Two equal rooms joined by two doors

The hard box 0 < x < 20, 0 < y < 10 has a thin hard wall at x = 10, open for 0 < y < 1 and 6 < y < 10. Bound the lowest levels of the continuum −∇².

Bounds, including those on the lowest level's shift, are rounded outwards (lower ones down, upper ones up). Gaps and the shift come from the printed numbers.

Without the wall, the first levels are π²/80 = 0.1234 and π²/50 = 0.1973921. With the doors shut, the first is π²/50 = 0.1973921. At energy E, the mode sin qy with q = mπ/10 has κ = √(q² − E), and with unit value at the wall and zero at both ends, its slope drops there by D = 2κ coth 10κ.

Weinstein's method lowers the levels by relaxing ψ = 0 on the wall to the single condition ∫gψ dy = 0. Take g = −1 on (1, 1.25), 2 on (1.25, 5.75) and 12 on (5.75, 6), so that G = ∫g sin qy dy = [−cos(q) + 3 cos(5q/4) + 10 cos(23q/4) − 12 cos(6q)]/q. At E = 0.186:

m | κ | D | G | G²/D ≤
1 | 0.2954724i | −3.1255 | 10.1679 | −33.07
2 | 0.45693 | 0.9141 | 3.359 | 12.35
3 | 0.8380 | 1.676 | −2.815 | 4.73
4 | 1.1803 | 2.361 | 1.481 | 0.93
5 | 1.5104 | 3.021 | 1.027 | 0.35
6 | 1.835 | 3.670 | −3.7586 | 3.85
7 | 2.1564 | 4.313 | −0.874 | 0.18
8 | 2.476 | 4.952 | 1.761 | 0.63
9 | 2.7943 | 5.589 | −2.348 | 0.99
10 | 3.112 | 6.224 | −1.926 | 0.60

The later terms add at most 7.35, for a total of at most −1.11. A negative total means that the constraint removes the one level below E, so λ₁ ≥ 0.186. From above, let ψ solve −∇²ψ = Eψ in each room. Across the doors it is piecewise linear, with 0 at the ends and 0 at 0.5, 5 at 6.5 and 6 at 8. Its transform is F = [−10 sin(6q) + 28/3 sin(13q/2) + 11/3 sin(8q)]/q². At E = 0.189:

m | κ | D | F | F²D ≤
1 | 0.300506i | −4.375 | 9.734 | −414.5
2 | 0.45363 | 0.9075 | −13.071 | 155.1
3 | 0.8362 | 1.672 | 8.899 | 132.5
4 | 1.179 | 2.358 | −1.766 | 7.4
5 | 1.5094 | 3.019 | −2.6747 | 21.6
6 | 1.834 | 3.668 | 2.472 | 22.5
7 | 2.1557 | 4.311 | −0.030 | 0.1
8 | 2.4754 | 4.951 | −1.247 | 7.7
9 | 2.794 | 5.588 | 0.390 | 0.9
10 | 3.1114 | 6.223 | 0.946 | 5.6

The later terms add at most 44.1, for a total of at most −17. This has the sign of ∫|∇ψ|² − Eψ², so λ₁ ≤ 0.189. With several functions of each kind the sums become matrices, whose negative eigenvalues count the levels. The first row below starts afresh, with a constant g on each piece of wall and a single hat function in each door, and later rows subdivide these, most finely near the wall's tips. Levels that the first row already fixes to within 0.05% are left out.

functions g, ψ | λ₁ | λ₃ | λ₄ | λ₁'s gap/shift | time
1, 2 | 0.1814 to 0.1911 | 0.379 to 0.444 | 0.4918 to 0.4933 | 103% | 0.1 s
6, 5 | 0.18761 to 0.18840 | 0.4243 to 0.4296 | 0.4925 to 0.4930 | 8.4% | 0.1 s
12, 12 | 0.18787 to 0.18804 | 0.4261 to 0.4272 | 0.4927 to 0.4929 | 1.8% | 0.2 s
24, 26 | 0.187942 to 0.187962 | 0.4265 to 0.4267 | 0.4928 to 0.4929 | 0.21% | 0.3 s

The shift of λ₁ from the shut room is 0.009430 to 0.009451, and the table divides by the first. This shift is also the splitting from the lowest odd state, since that ignores the doors.